Sums of squares for a spin-½ chain of period two with XIX, YY and ZX terms

Each cell n ∈ ℤ has two spins ½, with Pauli matrices (Xₙ, Yₙ, Zₙ) and (X′ₙ, Y′ₙ, Z′ₙ), and

H = Σₙ [X′ₙX′ₙ₊₁ − Y′ₙYₙ₊₁ − 2 Z′ₙXₙ₊₁].

Bound the ground-state energy per cell, e, by writing H as a constant plus squares.

Bounds are rounded outwards (lower ones down, upper ones up), but values after ≈ are rounded to the nearest. Gaps come from the printed numbers.

Term by term, e ≥ −4. Anticommuting terms do better: (X′₁X′₂ − 2Z′₁X₂)² = 5, which leaves −Y′₁Y₂, so e ≥ −√5 − 1 ≥ −3.237.

A square A†A has a nonnegative mean, and a Pauli string's lies in [−1, 1]. Write ≃ for equality once summed over translates.
A = 3 − Y′₁Y₂ − 2Z′₁X₂ + X′₁X′₂ has A†A = 15 + 4X′₁Z₂ − 6Y′₁Y₂ − 12Z′₁X₂ + 6X′₁X′₂.
The summand of H is then ≃ (1/6) A†A − 5/2 − (2/3) X′₁Z₂, so e ≥ −5/2 − 2/3 = −19/6 ≈ −3.1667.

Matrix-product states of bond dimension χ give e ≤ −3.08333 (χ = 2) and −3.08392 (χ = 4 to 32). The best product state found has −2.00000, which puts the correlation energy at about 1.08392. Gaps to −3.08392 below are fractions of that.

A semidefinite program finds the best squares built from all strings, of limited length, in a window of sites (ordered 1, 1′, 2, …), with leftover terms of H bounded by their size:

most factors | most sites spanned | window | strings | e ≥ | gap | time
1 | 1 | 4 | 13 | −4 | 85% | 0.01 s
1 | 1 | 12 | 37 | −4 | 85% | 0.01 s
2 | 2 | 4 | 40 | −3.163 | 7.3% | 0.02 s
2 | 2 | 10 | 112 | −3.0859 | 0.18% | 0.03 s
2 | 3 | 6 | 100 | −3.099 | 1.4% | 0.03 s
3 | 3 | 4 | 112 | −3.163 | 7.3% | 0.03 s
3 | 3 | 6 | 208 | −3.098 | 1.3% | 0.07 s
2 | 3 | 10 | 184 | −3.0859 | 0.18% | 0.07 s
3 | 3 | 8 | 304 | −3.0867 | 0.26% | 0.1 s
3 | 3 | 12 | 496 | −3.08416 | 0.022% | 0.2 s
3 | 4 | 6 | 397 | −3.098 | 1.3% | 0.1 s
4 | 4 | 6 | 640 | −3.098 | 1.3% | 0.3 s
4 | 4 | 8 | 1024 | −3.0867 | 0.26% | 1 s

So −3.08416 ≤ e ≤ −3.08392. The lower bound comes from the row (3, 3, 12), by a separate certificate that is not printed.

uncertified mean | best row's optimum | trial state
X′ₙX′ₙ₊₁ | −0.170 | −0.169
Y′ₙYₙ₊₁ | 0.971 | 0.972
Z′ₙXₙ₊₁ | 0.971 | 0.972
X′ₙZₙ₊₁ | 1.000 | 1.000